Ground-state bootstrap of a pair of quartic oscillators

On the whole of ℝ², with ħ = 1, H = ½(p_x² + p_y²) + V and
  V = (x² + y²) + 0.25(x⁴ + y⁴) + (x² − y²)².
Bound the ground energy E₀ on both sides.

Bounds, including derived ones, are rounded outwards (lower ones down, upper ones up). Widths and growth factors come from the printed numbers, and keep two significant digits.

Expanded, V = 1.25x⁴ − 2x²y² + 1.25y⁴ + x² + y². The ground state is invariant under y → −y, x → −x and (x, y) → (y, x). The partial derivatives of V are
  V_x = 5x³ − 4xy² + 2x
  V_y = −4x²y + 5y³ + 2y
Stationarity, ⟨[H, O]⟩ = 0, gives
  O = xp_x: ⟨p_x²⟩ = 5⟨x⁴⟩ − 4⟨x²y²⟩ + 2⟨x²⟩
So E₀ = ⟨ε⟩, with ε = 3.75x⁴ − 6x²y² + 3.75y⁴ + 2x² + 2y².

Every state has ⟨O†O⟩ ≥ 0, and the ground state also has ⟨O†[H, O]⟩ ≥ 0, as O cannot lower its energy. For O = ∂_x + W, with a polynomial W, these are ⟨P⟩ ≥ 0 and ⟨N⟩ ≥ 0, where
  P = xV_x + W² − W_x, N = ½V_xx − 2WV_x + 0.5|∇W|², and likewise in the other variables.

From below:
  O = ∂_x + 1.5x: P₁ = 5x⁴ − 4x²y² + 4.25x² − 1.5
  O = ∂_y + 1.5y: P₂ = −4x²y² + 5y⁴ + 4.25y² − 1.5
  ε − 0.5P₁ − 0.5P₂ = 1.25x⁴ − 2x²y² + 1.25y⁴ − 0.125x² − 0.125y² + 1.5
This equals 1.45 + vᵀGv, where the positive pivots of G's Gaussian elimination show that it is a sum of squares:
  v = (y², x², 1), G = [1.25, −1, −0.0625; −1, 1.25, −0.0625; −0.0625, −0.0625, 0.05], pivots ≈ 1.3, 0.45, 0.019
Hence E₀ ≥ 1.45.

From above:
  O = ∂_x + 2.8x: N₃ = −28x⁴ + 22.4x²y² − 3.7x² − 2y² + 4.92
  O = ∂_y + 2.8y: N₄ = 22.4x²y² − 28y⁴ − 2x² − 3.7y² + 4.92
  −ε − 0.24N₃ − 0.24N₄ = 2.97x⁴ − 4.752x²y² + 2.97y⁴ − 0.632x² − 0.632y² − 2.3616
This equals −2.73 + vᵀGv:
  v = (y², x², 1), G = [2.97, −2.376, −0.316; −2.376, 2.97, −0.316; −0.316, −0.316, 0.3684], pivots ≈ 3.0, 1.1, 0.032
Hence E₀ ≤ 2.73.

From below:
  O = ∂_x + 1.66x + 0.719x³ − 0.593xy²: P₅ = 0.516961x⁶ − 0.852734x⁴y² + 0.351649x²y⁴ + 7.38708x⁴ − 5.96876x²y² + 2.5986x² + 0.593y² − 1.66
  O = ∂_x + 1.61x + 0.747x³ − 0.485xy²: N₆ = −7.47x⁶ + 10.826x⁴y² − 3.88x²y⁴ − 16.5769595x⁴ + 14.203565x²y² + 0.1176125y⁴ + 4.66801x² − 2.78085y² + 2.29605
  O = ∂_y + 1.66y − 0.593x²y + 0.719y³: P₇ = 0.351649x⁴y² − 0.852734x²y⁴ + 0.516961y⁶ − 5.96876x²y² + 7.38708y⁴ + 0.593x² + 2.5986y² − 1.66
  O = ∂_y + 1.61y − 0.485x²y + 0.747y³: N₈ = −3.88x⁴y² + 10.826x²y⁴ − 7.47y⁶ + 0.1176125x⁴ + 14.203565x²y² − 16.5769595y⁴ − 2.78085x² + 4.66801y² + 2.29605
  ε − 0.601P₅ − 0.0419N₆ − 0.601P₇ − 0.0419N₈ = 0.002299439x⁶ + 0.010114685x⁴y² + 0.010114685x²y⁴ + 0.002299439y⁶ + 0.0000115593x⁴ − 0.015809227x²y² + 0.0000115593y⁴ + 0.002776396x² + 0.002776396y² + 1.80291101
This equals 1.80291101 + Σ vᵀGv:
  v = (xy², x³, x), G = [0.014114685, 0.0000573425, −0.0039046135; 0.0000573425, 0.002299439, 0.00000577965; −0.0039046135, 0.00000577965, 0.002776396], pivots ≈ 0.014, 0.0023, 0.0017
  v = (y³, x²y, y), G = [0.002299439, −0.002, 0.00000577965; −0.002, 0.01, −0.004; 0.00000577965, −0.004, 0.002776396], pivots ≈ 0.0023, 0.0083, 8.4×10⁻⁴
Hence E₀ ≥ 1.80291101.

Give weight 1 to x and y and weight 2 to each momentum. Both conditions, for all O up to a total weight, and stationarity, for products of two such O, form a semidefinite program in the moments. Its least and greatest ⟨H⟩ bound E₀, and its duals are checked exactly. The width between the bounds is relative to the zero-point energy, E₀ − min V ≈ 1.81.

constraints | free moments | lower | upper | width | seconds
⟨V⟩ with position moments only | 3 | 0 | none | — | 0.02
weight 2, without ⟨O†[H, O]⟩ ≥ 0 | 3 | 1.47 | none | — | 0.03
weight 2 (8 operators) | 3 | 1.47 | 2.70 | 0.68 | 0.05
weight 3 (16 operators) | 6 | 1.8099 | 1.846 | 0.020 | 0.09
weight 4 (30 operators) | 10 | 1.812813 | 1.81339 | 3.2×10⁻⁴ | 0.1
weight 5 (50 operators) | 15 | 1.81284419 | 1.81284478 | 3.3×10⁻⁷ | 0.2
weight 6 (80 operators) | 21 | 1.81284425 | 1.81284427 | 1.1×10⁻⁸ | 0.5

Trial states give E₀ ≤ 1.8180 (Hartree product) and E₀ ≤ 1.81284426 (44 oscillator states a variable). The bootstrap's upper bound passes the first at weight 4.

With constraints left out at weight 4, each bound's distance from the opposite end of the best interval, [1.81284425, 1.81284426], grows by the factor in brackets:

restriction | lower | upper
momenta appear in no product | 1.8045 (×270) | 2.70 (×1600)
no product of two momenta | 1.81263 (×6.9) | 1.81340 (×1.0)
⟨O†O⟩ only without momenta | 1.51 (×9700) | 1.885 (×130)
⟨O†[H, O]⟩ ≥ 0 only to weight 3, stationarity kept | 1.8099 (×94) | 1.846 (×61)
⟨O†O⟩ only to weight 3 | 1.8103 (×81) | 1.8224 (×18)

The same constraints bound other means. The further columns are uncertified.

mean of | certified at weight 4 | a loose optimum at weight 2, without ⟨O†[H, O]⟩ ≥ 0 | Hartree product state
x² | [0.24325, 0.24373] | 0.3277 | 0.24
x²y² | [0.06482, 0.06507] | 0.11 | 0.058
x⁴ | [0.16376, 0.16394] | 0.1074 | 0.16
p_x² | [1.04606, 1.04672] | 0.76 | 1.05

The loose optimum has ⟨x⁴⟩/⟨x²⟩² = 1.00, as if |x| took a single value, while the true ratio is in [2.756, 2.771]. The covariance of x² and y² is in [0.00541, 0.00590], so they are correlated. The harmonic approximation min V + ½Σω, with min V ≈ 0 and ω ≈ 1.41, 1.41, gives 1.41, which is provably too low.